Three proposed lower bounds for 7 electrons (6 up, 1 down) in a 3D trap

In the 3D continuum and in oscillator units, 7 electrons (6 up, 1 down) have H = Σ (pᵢ² + rᵢ²)/2 + Σ 6/rᵢⱼ, with 21 pairs. E is the lowest energy.
Test these claims.
(a) Use 1/r ≥ 3/(2·3.7) − r²/(2·3.7³). An antisymmetric state of 7 fermions needs 9 quanta, so E ≥ 3/2 + 18·√(1 − 42/3.7³) + 189/3.7.
(b) Use 1/r ≥ 3/(2·3.7) − r²/(2·3.7³). Each electron's 6 partners reduce its spring constant by 36/3.7³, and the terms rᵢ·rⱼ average to zero, so E ≥ (35/2)·√(1 − 36/3.7³) + 189/3.7.
(c) The ground state without repulsion, at 35/2, has a mean rᵢⱼ² of 16/3. By Jensen's inequality E ≥ 35/2 + 126/√(16/3).

Final and intermediate bounds are rounded outwards (lower ones down, upper ones up) unless marked otherwise, with their coefficients rounded in the safe direction. The gap comes from the printed bounds.

1. A determinant. Fill the unit oscillator's orbitals, labelled by Cartesian quanta: (0,0,0) (1,0,0) (0,1,0) (0,0,1) (1,1,0) (1,0,1) for spin up; (0,0,0) for spin down. The pair distribution follows from the form factors ⟨a|e^(ik·r)|b⟩, quoted without e^(−x/2), where x = k²/2. Each mode contributes the Laguerre polynomial Lₙ(y) on the diagonal, and the squared modulus (m!/n!)y^(n−m)[Lₘ^(n−m)(y)]² between m < n quanta, with y half the square of that component of k.
Averaged over directions, the square of the diagonal form factors' sum is 49 − 98x/3 + 7.4x² − 68x³/105 + 8x⁴/315.
Exchange removes the sum of all squared moduli, 6 + 5x²/3 + 8x⁴/315 (spin up) and 1 (spin down).
Halving the rest, Σ⟨e^(ik·rᵢⱼ)⟩ = (21 − 49x/3 + 43x²/15 − 34x³/105)e^(−x). By Fourier transformation, xʲe^(−x) adds to ⟨rˢ⟩ the Gaussian's value times (−s/2)(1 − s/2)…(j − 1 − s/2).
In Σ⟨1/rᵢⱼ⟩ the powers of x count as 1, 1/2, 3/4, 15/8 times √(2/π), which gives (21 − 49/6 + 2.15 − 17/28)·√(2/π) ≤ 11.471.
No particle can lose a quantum, so the centre of mass is in its ground state, and the relative motion has the oscillator energy 7 + 9 = 16, half of it kinetic.

2. The upper bound. Stretching only the relative coordinates by t gives ⟨H⟩ ≤ 3/2 + 8/t² + 8t² + 68.826/t. At t = 1.7, E ≤ 67.88.

3. A bound that holds. 1/r is convex in r², so 1/r ≥ 3/(2d) − r²/(2d³) for any d > 0, which leaves a solvable oscillator. The sum of rᵢⱼ² is the particle number times the sum of squared distances from the centre of mass, so only the relative modes soften, to a frequency Ω. Here Ω² = 1 − 42/d³ and the constant is 189/d. Filling shells, the relative modes give at least 16Ω. At and near the optimized d:
d = 3.7: Ω = √(1 − 42/3.7³) ≥ 0.4133 and E ≥ 3/2 + 16·0.4133 + 189/3.7 ≥ 59.19
d = 4.6: Ω = √(1 − 42/4.6³) ≥ 0.7539 and E ≥ 3/2 + 16·0.7539 + 189/4.6 ≥ 54.64

4. The claims.
(a) comes to about 60.02, which the bounds here don't decide. The argument fails. The spatial function is antisymmetric only within the 6 up and the 1 down, which needs seven quanta.
(b) comes to about 60.49, which the bounds here don't decide. The argument fails. Σ rᵢ·rⱼ over pairs can be as low as −Σ rᵢ²/2, which replaces 6 by 7 for the relative modes.
(c) comes to 72.05 (rounded down), and is false: the trial state lies at least 4.17 below it. Jensen's inequality needs the mean rᵢⱼ² of the interacting state, which is free to expand.

Result: 59.19 ≤ E ≤ 67.88. The gap is 17.2% of the trial energy's rise above the free level, 67.88 − 35/2 = 50.38.